Free energy of the three-level solid-on-solid model on the pyrochlore lattice

The infinite pyrochlore lattice has sites A, B, C and D in each cell (x,y,z). The bonds are A–B, A–B(−1,0,0), A–C, A–C(0,−1,0), A–D, A–D(0,0,−1), B–C, B–C(1,−1,0), B–D, B–D(1,0,−1), C–D, C–D(0,1,−1) and their translates, where a bare letter means cell 0. Each site has a height h = 0 to 2, with steps gᵢⱼ = |hᵢ − hⱼ|, and eᵢ is 1 at either wall (h = 0 or 2) and 0 between them. The Boltzmann weight has a factor (2/3)^gᵢⱼ for each bond and (3/4)^eᵢ for each site. Z sums these weights on a box of N sites with free boundaries. Bound p = lim (ln Z)/N, which is −βf per site.

Bounds are rounded outwards (lower ones down, upper ones up). Gaps and percentages come from the printed numbers.

Give the states 0, 1, 2 independent probabilities (1/12, 5/6, 1/12) on every site. By Gibbs–Bogoliubov, p is at least any state's entropy plus its mean log weight, here 0.5661 + (11/12) ln(2/3) + (1/6) ln(3/4), so p ≥ 0.1464.

Order the sites by z, then y, then x, then letter, and write the weight as a product of one factor W per site, which depends on that site and on a few earlier ones, its shield. Summing over the last site turns its W into a number R(shield), and so on backwards, so each site multiplies Z by between min R and max R. Moving a positive factor from some sites in one W to their translates in another leaves p unchanged, and can make R more even. Each site is numbered 0, and its shield 1, 2, … is the first k of its list.
A: B(−1,0,0), C(0,−1,0), D(0,0,−1), D(0,1,−1), C(1,−1,0), D(1,0,−1), D(1,1,−1), D(−1,0,0)
B: A, C(1,−1,0), D(1,0,−1), D(0,1,−1), D(1,1,−1), C(2,−1,0), D(2,0,−1), D(1,−1,0)
C: B, A, D(0,1,−1), D(0,2,−1), D(−1,2,−1), D(1,1,−1), C(−1,0,0), D(−1,1,−1)
D: C, B, A, D(−1,0,0), D(1,−1,0), D(0,−1,0), D(1,1,−1), D(2,−1,0)
Shield states are listed up to reflecting the heights.

With nothing moved, only the sites that interact with site 0 matter.
A: W = (2/3)^(g₀₁ + g₀₂ + g₀₃) · (3/4)^e₀, so R(000) = 3/4 + 8/27 + 16/243 = 1081/972, R(001) = R(010) = R(100) = 1/2 + 4/9 + 8/81 = 169/162, R(002) = R(020) = R(022) = 1/3 + 8/27 + 4/27 = 7/9, R(011) = R(101) = R(110) = 1/3 + 2/3 + 4/27 = 31/27, R(012) = R(021) = R(102) = 2×2/9 + 4/9 = 8/9, R(111) = 2×2/9 + 1 = 13/9.
B: W = (2/3)^(g₀₁ + g₀₂ + g₀₃) · (3/4)^e₀, so R(000) = 3/4 + 8/27 + 16/243 = 1081/972, R(001) = R(010) = R(100) = 1/2 + 4/9 + 8/81 = 169/162, R(002) = R(020) = R(022) = 1/3 + 8/27 + 4/27 = 7/9, R(011) = R(101) = R(110) = 1/3 + 2/3 + 4/27 = 31/27, R(012) = R(021) = R(102) = 2×2/9 + 4/9 = 8/9, R(111) = 2×2/9 + 1 = 13/9.
C: W = (2/3)^(g₀₁ + g₀₂ + g₀₃) · (3/4)^e₀, so R(000) = 3/4 + 8/27 + 16/243 = 1081/972, R(001) = R(010) = R(100) = 1/2 + 4/9 + 8/81 = 169/162, R(002) = R(020) = R(022) = 1/3 + 8/27 + 4/27 = 7/9, R(011) = R(101) = R(110) = 1/3 + 2/3 + 4/27 = 31/27, R(012) = R(021) = R(102) = 2×2/9 + 4/9 = 8/9, R(111) = 2×2/9 + 1 = 13/9.
D: W = (2/3)^(g₀₁ + g₀₂ + g₀₃) · (3/4)^e₀, so R(000) = 3/4 + 8/27 + 16/243 = 1081/972, R(001) = R(010) = R(100) = 1/2 + 4/9 + 8/81 = 169/162, R(002) = R(020) = R(022) = 1/3 + 8/27 + 4/27 = 7/9, R(011) = R(101) = R(110) = 1/3 + 2/3 + 4/27 = 31/27, R(012) = R(021) = R(102) = 2×2/9 + 4/9 = 8/9, R(111) = 2×2/9 + 1 = 13/9.
Hence 7/9 × 7/9 × 7/9 × 7/9 ≤ e^(4p) ≤ 13/9 × 13/9 × 13/9 × 13/9, and −0.252 ≤ p ≤ 0.368.

At k = 3, move factors from 1 of A to 0 of B; 3 of A to 0 of D; 1 of B to 0 of A; 3 of B to 0 of D; 1 of C to 0 of B; 3 of C to 0 of D; 3 of D to 0 of A and 1 of D to 0 of C.
A: W = (2/3)^(g₀₁ + g₀₂ + g₀₃) · (3/4)^(2e₀) · (5/4)^(−e₀ + e₁ + e₃), so R(000) = 1.228, R(001) = R(100) = 1.005, R(002) = R(020) = R(022) = 0.9144, R(010) = 1.256, R(011) = R(110) = 1.194, R(012) = 1.111, R(021) = R(102) = 2×0.16667 + 0.55556 = 0.8889, R(101) = 0.9556, R(111) = 2×0.1333 + 1 ≈ 1.267.
B: W = (2/3)^(g₀₁ + g₀₂ + g₀₃) · (3/4)^e₀ · (4/5)^(2e₀ − e₁ − e₃), so R(000) = 1243/972, R(001) = R(100) = 419/405, R(002) = R(020) = R(022) = 17/18, R(010) = 1/2 + 25/36 + 8/81 = 419/324, R(011) = R(110) = 329/270, R(012) = 41/36, R(021) = R(102) = 2×8/45 + 5/9 = 41/45, R(101) = 658/675, R(111) = 289/225.
C: W = (2/3)^(g₀₁ + g₀₂ + g₀₃) · (3/4)^(2e₀) · (5/4)^(e₁ + e₃), so R(000) = 0.879 + 0.463 + 0.077 = 1.419, R(001) = R(100) = 1.117, R(002) = R(020) = R(022) = 1.027, R(010) = 1.396, R(011) = R(110) = 1.285, R(012) = 1.215, R(021) = R(102) = 2×0.2083 + 0.5556 = 0.9722, R(101) = 1.028, R(111) = 1.333.
D: W = (2/3)^(g₀₁ + g₀₂ + g₀₃) · (3/4)^(e₀ − e₁ − e₃) · (4/5)^(3e₀), so R(000) = 1.269, R(001) = R(100) = 1.001, R(002) = R(020) = R(022) = 0.9650, R(010) = 0.455 + 0.790 + 0.090 = 1.335, R(011) = R(110) = 1.218, R(012) = 1.195, R(021) = R(102) = 2×0.1517 + 0.5926 = 0.8960, R(101) = 0.9132, R(111) = 1.228.
Hence, rounding outwards, 0.8888 × 41/45 × 0.9722 × 0.8960 ≤ e^(4p) ≤ 1.267 × 419/324 × 1.420 × 1.336, and −0.088 ≤ p ≤ 0.284.

Next, arbitrary moved factors are optimized for each side separately, the lower one by a local search. The upper bound is then the Markov entropy decomposition, which replaces the entropy per site by that of a site given its shield. Gaps are relative to Δ = p + 0.1744, the gain over uniformly random states, which is 0.342 at the midpoint of the best bounds.
k | shield states | p ≥ | p ≤ | gap/Δ | time
3 | 56 | 0.162 | 0.196 | 9.9% | 0.2 s
4 | 164 | 0.163 | 0.183 | 5.8% | 0.2 s
5 | 488 | 0.164 | 0.181 | 5.0% | 0.4 s
6 | 1,460 | 0.1660 | 0.1711 | 1.5% | 1 s
7 | 4,376 | 0.1663 | 0.1698 | 1.0% | 8 s
8 | 13,124 | 0.1665 | 0.1688 | 0.67% | 24 s

The Bethe approximation, 0.1628, lies 1.1% of Δ below the best lower bound. At k = 5, the upper bound is 0.368 with nothing moved, 0.249 with one-site factors, 0.183 with pairs and 0.181 with triples, as with all factors.

The local distribution that attains the k = 8 upper bound has, uncertified, ⟨gᵢⱼ⟩ = 0.336 and ⟨eᵢ⟩ = 0.229, against 0.306 and 0.167 in the product state. With the weight (3/4)^(eᵢ) changed to w^(eᵢ), the bounds on p are these.
w | product state ≥ | k = 5 ≥ | k = 5 ≤
2/5 | 0.073 | 0.0782 | 0.0804
3/5 | 0.114 | 0.1251 | 0.1324
2/3 | 0.128 | 0.142 | 0.153
3/4 | 0.146 | 0.164 | 0.181
4/5 | 0.157 | 0.178 | 0.199
5/6 | 0.164 | 0.188 | 0.212
10/11 | 0.182 | 0.210 | 0.244